The second electron miniband of a nonpolar GaN/AlGaN superlattice with seven layers in 9.1 nm

At zero in-plane momentum, an electron's envelope u(z) has H = −(d/dz) p (d/dz) + V, with p = (38.1/m) meV nm² for a relative mass m. These model layers repeat without end:

layer | material | d (nm) | V (meV) | m
1 | Al0.25Ga0.75N | 1.5 | 400 | 0.23
2 | GaN | 1.5 | 0 | 0.2
3 | Al0.25Ga0.75N | 1 | 400 | 0.23
4 | GaN | 1.5 | 0 | 0.2
5 | Al0.5Ga0.5N | 0.8 | 850 | 0.26
6 | GaN | 2 | 0 | 0.2
7 | Al0.1Ga0.9N | 0.8 | 160 | 0.21

Enclose miniband 2 for all Bloch vectors, in meV.

All bounds are rounded outwards (lower ones down, upper ones up). Widths, gaps and percentages come from the printed bounds.

A free (Neumann) cut lets u jump, so it can only lower the levels. A hard (Dirichlet) one forces u = 0, and can only raise them. Neither leaves any dependence on the Bloch vector. Cutting all seven interfaces leaves boxes with levels V + p(jπ/d)², from j = 0 if free and j = 1 if hard. Here p ≈ 165.652, 190.50, 165.652, 190.50, 146.54, 190.50, 181.43 and pπ²/d² ≈ 726.63, 835.63, 1634.9, 835.63, 2259.8, 470.04, 2797.9. Rounded outwards, the free levels start 0, 0, 0 and the hard ones 471, 836, 836.

Cutting through the middles of layers 1, 3 and 5 leaves three wells.

between layers | lowest free levels ≥ | lowest hard levels ≤
1 and 3 | 147.2, 541.8 | 279.3, 1093.6
3 and 5 | 168.8 | 332.4
5 and 1 | 124.1, 397.6 | 159.2, 574.2

Sorted, these put miniband 2 in [147.2, 279.3] and miniband 3 above 168.8, which doesn't separate them.

Each level is certified by a count. A layer's solution with end values u and w gives ⟨H − E⟩ = a(u² + w²) − 2buw, where q = √(|E − V|/p), a = pq cot qd and b = pq/sin qd (hyperbolic if E < V). Adding these forms gives an exact Schur complement, a cyclic matrix in which neighbouring interfaces couple by −b (the last by +b if u is antiperiodic). So the levels below E number Σ ⌊qd/π⌋, over layers with E > V, plus that matrix's negative pivots (Wittrick–Williams).

By Floquet theory the bottom of miniband 2 is the second antiperiodic level. At E = 171.4, with p and q unrounded in the later columns:

layer | E − V | q | qd | a | b
1 | −228.6 | 1.1747 | 1.762 | 206.417 | 68.848
2 | 171.4 | 0.9485 | 1.423 | 26.936 | 182.694
3 | −228.6 | 1.1747 | 1.175 | 235.652 | 132.904
4 | 171.4 | 0.9485 | 1.423 | 26.936 | 182.694
5 | −678.6 | 2.1519 | 1.722 | 336.168 | 116.482
6 | 171.4 | 0.9485 | 1.897 | −61.146 | 190.763
7 | 11.4 | 0.2507 | 0.201 | 223.738 | 228.313

From the interface before layer 1, the diagonal is 430.155, 233.353, 262.588, 262.588, 363.104, 275.022, 162.592 and the corner entry 228.313. These rounded entries have pivots 430, 222, 112, 106, 46.8, −14.7, 32.9, of the same signs as the exact ones, so the count is 0 + 1 = 1 and the bottom is above 171.4.

The top of miniband 2 is the second periodic level. At E = 180.8:

layer | E − V | q | qd | a | b
1 | −219.2 | 1.1503 | 1.725 | 203.04 | 70.09
2 | 180.8 | 0.9742 | 1.461 | 20.40 | 186.70
3 | −219.2 | 1.1503 | 1.150 | 232.99 | 134.07
4 | 180.8 | 0.9742 | 1.461 | 20.40 | 186.70
5 | −669.2 | 2.1370 | 1.710 | 334.35 | 117.16
6 | 180.8 | 0.9742 | 1.948 | −73.61 | 199.65
7 | 20.8 | 0.3386 | 0.271 | 221.21 | 229.58

From the interface before layer 1, the diagonal is 424.25, 223.44, 253.39, 253.39, 354.75, 260.74, 147.60 and the corner entry −229.58. These rounded entries have pivots 424, 212, 88.9, 51.1, −327, 303, −1.1, of the same signs as the exact ones, so the count is 0 + 2 = 2 and the top is below 180.8.

Bisecting on the same count gives the levels for each choice of cut:

cut at | bottom ≥ | top ≤ | excess over the last row's width | time
every interface | 0 | 836 | 8880% | –
every barrier | 147.2 | 279.3 | 1319% | 0.4 s
middle of layer 1 only | 161.5 | 186.9 | 173% | 0.1 s on average
middle of layer 2 only | 162.5 | 231.5 | 641% | –
middle of layer 3 only | 165.3 | 241.4 | 717% | –
middle of layer 4 only | 153.1 | 199.0 | 393% | –
middle of layer 5 only | 166.8 | 181.2 | 55% | –
middle of layer 6 only | 164.7 | 262.4 | 949% | –
middle of layer 7 only | 170.7 | 211.3 | 336% | –
no cut | 171.43 | 180.74 | – | 87 ms

The free cut in layer 1 loses about 9.9 at the bottom. Adding γu² just after it and subtracting γu² just before it changes nothing in the uncut crystal, but makes the bound 168.86 at γ = 90, 171.43 at γ = 180 and 154.78 at γ = 360 meV nm. These γ are chosen from the uncut crystal's edge state, as about half, once and twice its p(du/dz)/u ≈ 180 there.

With no cut, the bottom is also at most 171.44 and the top at least 180.73, so the width lies in [9.29, 9.31]. Miniband 1 ends in [137.74, 137.75], so the gap below lies in [33.68, 33.70]. Miniband 3 starts in [262.50, 262.51], so the gap above lies in [81.76, 81.78].